Second-order perturbation theory made rigorous: a lower bound on the ²S energy of Ga²⁸⁺

In Ga²⁸⁺, N = 3 electrons move around a fixed nucleus of charge Z = 31. In atomic units their nonrelativistic Hamiltonian is H = Σ h_i + Σ 1/r_ij, with h = −½∇² − Z/r and the second sum over the 3 pairs. We bound E, the lowest energy with total spin S = 1/2, orbital angular momentum L = 0 and even parity, in the continuum and not just in a basis set. H conserves those and the z components of S and L, so we fix them all. States and levels of H always mean those of this sector. Working is shown rounded, but the final bounds have been verified in interval arithmetic from the exact integrals. Bounds on E are rounded outwards, and the windows between them come from the printed numbers. Some other working uses unrounded values, so its last digits may not match, and a number printed as zero may only be small.

Shells and pairs
The levels of h are −Z²/2n², which is −480.5 for the K shell (1s) and −120.125 for the L shell (2s and 2p). Call everything orthogonal to them external, or X. There h ≥ −Z²/18 = −53.39. The lowest occupation of the shells is K²L, with a one-electron energy of −(9/8)Z² = −1081.125. Its only ²S term comes from the configuration 1s² 2s. Call it Φ. Here are the hydrogenic pair states ψ, with the mean number of pairs that Φ has in each. The last column is the squared norm of the part of ψ/r₁₂ in which both electrons are external.
pair | number | ⟨r₁₂⟩ | ⟨1/r₁₂⟩ | both external
1s² ¹S | 1 | 0.07056 | 19.38 | 184
1s2s ¹S | 1/2 | 0.1990 | 7.187 | 34.9
1s2s ³S | 3/2 | 0.2020 | 5.826 | 0.950

The upper bound
Summed over the pairs, the repulsion is 19.38 + (1/2)·7.187 + (3/2)·5.826 = 31.71, so the hydrogenic state has the energy −1049.42. With Z − q in place of Z in its orbitals, it has −(9/8)(Z² − q²) + 1.023(Z − q). That is least at q = 0.455, and gives E ≤ −1049.65. Hydrogenic orbitals with the separate charges 30.7 for 1s and 30 for 2s, made orthogonal in order of n, give E ≤ −1049.73.

Floors under the other states
Bazley's inequality says that 1/r₁₂ ≥ Π(Π r₁₂ Π)⁻¹Π for any projector Π on pair states. For each pair we may choose Π according to where the other electrons are, since that commutes with everything that acts on the pair. Take Π to project on the KK or KL pair states, whichever makes the number of K electrons 2, and Π = 0 if neither does. The resulting Hamiltonian conserves the occupation of the shells. With two K electrons, each pair within the K and L shells keeps a repulsion of 1/⟨r₁₂⟩. All other pairs keep nothing.

Each other occupation that occurs in the sector has a floor under its energy.
occupation | one-electron energy ≥ | lowest term | repulsion kept | floor
K²X | −1014.39 | 1s² ¹S | 14.17 | −1000.22
KL² | −720.75 | – | 0 | −720.75
KLX | −654.01 | – | 0 | −654.01
KX² | −587.28 | – | 0 | −587.28
L³ | −360.38 | – | 0 | −360.38
L²X | −293.64 | – | 0 | −293.64
LX² | −226.90 | – | 0 | −226.90
The only remaining occupation that symmetry doesn't rule out is X³, with a floor of −160.17.
Φ itself keeps a repulsion of 24.11, for an energy of −1057.02. So far, then, E ≥ −1057.02.

Treating Φ exactly
We needn't give up any repulsion in Φ. Let μ = ⟨Φ|H|Φ⟩ = −1049.42, and let R = (H − μ)Φ be the residual. Divide the states orthogonal to Φ into parts, such that H is at least the operator that equals μ + g_c on part c, and let w_c be the squared norm of R in that part. For a state aΦ + Σ χ_c, completing the square in each χ_c gives
⟨H − μ + x⟩ ≥ x|a|² + Σ [2 Re(a⟨χ_c|R⟩) + (x + g_c)|χ_c|²] ≥ [x − Σ w_c/(x + g_c)]|a|².
So E ≥ μ − x whenever every x + g_c is positive and x ≥ Σ w_c/(x + g_c). This is the Feshbach–Schur, or Löwdin, bound. Each gap g_c is a floor less μ.

Since Φ is an eigenstate of Σ h_i, R is just the part of (Σ 1/r_ij)Φ that is orthogonal to Φ. Its weight in KX² is (1/2)·34.9 + (3/2)·0.950 = 18.9. Its weight in K²X can be estimated from the spherical mean Y(r) of the potential that an outer electron feels from the others. The external part of Y times its orbital has a squared norm of ⟨Y²⟩ less the part within K and L, which is 254.7 − 200.0 = 54.7 for 2s. That adds up to 54.7 over the outer electrons, and with exchange and the other moves it is 36.0. Its whole squared norm is the variance σ² = 317, and the lowest gap is g = 49.20. Temple's inequality would give x = σ²/g = 6.45. Our inequality with a single part needs x(x + 49.20) = 317, or x = 5.77. But not all of R lies at the lowest floor. With one part for each occupation, x = 1.17:
part | weight w | gap g | w/(x + g)
K²X | 36.0 | 49.20 | 0.71
KL² | 9.70 | 328.7 | 0.03
KLX | 58.1 | 395.4 | 0.15
KX² | 18.9 | 462.1 | 0.04
L³ | 0.840 | 689.0 | 0.00
L²X | 9.67 | 755.8 | 0.01
LX² | 184 | 822.5 | 0.22

Step 1
We can divide a part further by the hydrogenic shell n of its external electrons, counting the continuum as n = ∞. Beyond shell n, each has h ≥ −Z²/2(n + 1)². At each step we try separating the next shell wherever we can, as far as n = 4 for one external electron and n = 3 for two.

The Hamiltonian H′ behind the floors discards D = H − H′ ≥ 0, whose mean in Φ is Δ = 31.71 − 24.11 = 7.60. With P = |Φ⟩⟨Φ|, our bound amounts to dropping (1 − P)D(1 − P). If we drop (1 − τP)D(1 − τP) instead, R is multiplied by τ, and Φ loses (1 − τ)²Δ. Writing s = Σ w_c/(x + g_c), the condition becomes x ≥ (1 − τ)²Δ + τ²s, which at the best τ is x ≥ sΔ/(s + Δ).

Of the five divisions that we try, we list the best two.
try | x falls by
separate n = 3 in K²X | 0.18
separate n = 3 in LX² | 0.01
use the discarded repulsion | 0.15
So we separate n = 3 in K²X. Then x = 0.99, with:
part | weight w | gap g | w/(x + g)
K²X with n = 3 for X | 7.75 | 49.20 | 0.15
K²X with n ≥ 4 for X | 28.2 | 72.56 | 0.38

Step 2
The floors don't need any repulsion in Φ. So where Π would put a pair's electron back in the L shell to make K²L, we can instead project on pairs with that electron in shell n = 3. The largest eigenvalue of r₁₂ is under 13.62/Z with a K partner, so that shell's floor in K²X rises by 31(2/13.62) = 4.55. But Φ then keeps only its KK repulsion, so Δ grows to 17.54.

Of the five divisions that we try, we list the best one.
try | x falls by
separate n = 4 in K²X | 0.04
let the n = 3 electron of K²X feel the repulsion | 0.01
use the discarded repulsion | 0.11
So we use the discarded repulsion. Then x = 0.88, with s = 0.99.

Step 3
try | x falls by
separate n = 4 in K²X | 0.04
separate n = 3 in KLX | 0.01
separate n = 3 in KX² | 0.00
separate n = 3 in L²X | 0.00
separate n = 3 in LX² | 0.01
let the n = 3 electron of K²X feel the repulsion | −0.05
So we separate n = 4 in K²X. Then x = 0.84, with:
part | weight w | gap g | w/(x + g)
K²X with n = 4 for X | 2.43 | 72.56 | 0.03
K²X with n ≥ 5 for X | 25.8 | 83.37 | 0.31

Step 4
try | x falls by
separate n = 3 in KLX | 0.01
separate n = 3 in KX² | 0.00
separate n = 3 in L²X | 0.00
separate n = 3 in LX² | 0.01
let the n = 3 electron of K²X feel the repulsion | −0.04
We keep a try only if it lowers x by at least 0.02, before rounding. Here none does, so we stop.

The proof
Take x = 0.85. The lowest gap of any state is 49.20, so every x + g_c is positive, and Σ w_c/(x + g_c) = 7.7547/50.051 + 2.4312/73.408 + 25.792/84.219 + 9.6952/329.52 + 58.069/396.25 + 18.898/462.99 + 0.84012/689.89 + 9.6736/756.63 + 184.11/823.37 = 0.949. With Δ = 7.597, that makes sΔ/(s + Δ) = 0.843 ≤ x. So E ≥ μ − 0.85, with μ ≥ −1049.42.

Result
−1050.27 ≤ E ≤ −1049.73. The window of 0.54 is 1.7% of the hydrogenic state's repulsion, where Bazley's inequality alone left 7.29.